An electron in a tetragonal nanocrystal with 18 facets

In nm, the crystal is cut out by x ≤ 4, z ≤ 5, x + y ≤ 6 and 2x + z ≤ 9, with their images under all sign changes and the exchange of x and y. Bound the lowest eigenvalue λ of the continuum −∇² with hard walls, and the confinement energy 38.1λ/m meV for an effective mass of m = 0.13 electron masses.

Bounds are rounded outwards (lower ones down, upper ones up). Gaps, percentages and energies in meV come from the printed bounds.

facet | copies | corners | area | distance from (0, 0, 0) | copies×area/distance
x = 4 | 4 | (4, −2, −1), (4, 2, −1), (4, 2, 1), (4, −2, 1) | 8 | 4 | 8
z = 5 | 2 | (−2, −2, 5), (2, −2, 5), (2, 2, 5), (−2, 2, 5) | 16 | 5 | 32/5
x + y = 6 | 4 | (4, 2, −1), (3, 3, −3), (2, 4, −1), (2, 4, 1), (3, 3, 3), (4, 2, 1) | 8√2 | 3√2 | 32/3
2x + z = 9 | 8 | (4, −2, 1), (4, 2, 1), (3, 3, 3), (2, 2, 5), (2, −2, 5), (3, −3, 3) | 10√5 | 9√5/5 | 400/9

The volume is 128/3 + 160/3 + 64 + 240 = 400, and a ball of that volume has a lower level (Faber–Krahn), so λ ≥ 0.4724. A trial state that is constant on scaled copies of the surface gives λ ≤ π²Σ(area/distance)/(3×volume) ≈ π²×69.511/(3×400.00), at most 0.5718.

The section at height z or −z has the area S = 56 for 0 ≤ z ≤ 1, 63 − 6z − z² for 1 ≤ z ≤ 3 and 81 − 18z + z² for 3 ≤ z ≤ 5. By Faber–Krahn in the plane it costs at least V = (2.4048255…)²π/S, so the lowest level of −f″ + Vf is a lower bound. With each slab's least V, integrate −f″ + Vf = 0.465f downwards from f(5) = 0:

down to z | largest S | V ≥ | −f′/f
4.75 | 18.06 | 1.00 | 4.04
4.5 | 20.25 | 0.897 | 2.07
4.25 | 22.56 | 0.805 | 1.42
4 | 25.00 | 0.726 | 1.10
3.75 | 27.56 | 0.659 | 0.901
3.5 | 30.25 | 0.600 | 0.763
3.25 | 33.06 | 0.549 | 0.659
3 | 36.00 | 0.504 | 0.574
2.75 | 38.94 | 0.466 | 0.502
2.5 | 41.75 | 0.435 | 0.440
2.25 | 44.44 | 0.408 | 0.383
2 | 47.00 | 0.386 | 0.332
1.75 | 49.44 | 0.367 | 0.283
1.5 | 51.75 | 0.351 | 0.238
1.25 | 53.94 | 0.336 | 0.194
1 | 56.00 | 0.324 | 0.151
0.75 | 56.00 | 0.324 | 0.112
0.5 | 56.00 | 0.324 | 0.074
0.25 | 56.00 | 0.324 | 0.038
0 | 56.00 | 0.324 | 0.0029

With no node and f still growing at the middle, λ ≥ 0.465. Among states even under x → −x, y → −y and z → −z, Liu's Crouzeix–Raviart bound (10934 faces) puts the first two levels above 0.478 and 1.25. Given the second, Lehmann–Goerisch turns each Ritz upper bound into a lower one, here with polynomials on 110 tetrahedra:

degree | functions | lower | upper | gap/upper | time
2 | 150 | 0.4988 | 0.5066 | 1.5% | 30 ms
3 | 500 | 0.50176 | 0.50219 | 0.086% | 70 ms
4 | 1180 | 0.501914 | 0.502012 | 0.020% | 0.2 s
6 | 3970 | 0.501955 | 0.501971 | 0.0032% | 0.9 s

With 0.501955 ≤ λ ≤ 0.501971, the energy is 147.111 to 147.117 meV, of which Faber–Krahn proves 94% and the slices 93%. The lowest level that is odd under x → −x lies in [1.07498, 1.07537], by the same method, so it is 167.93 to 168.06 meV higher. The lowest level that is odd under z → −z lies in [0.91397, 0.91410], by the same method, so it is 120.74 to 120.80 meV higher.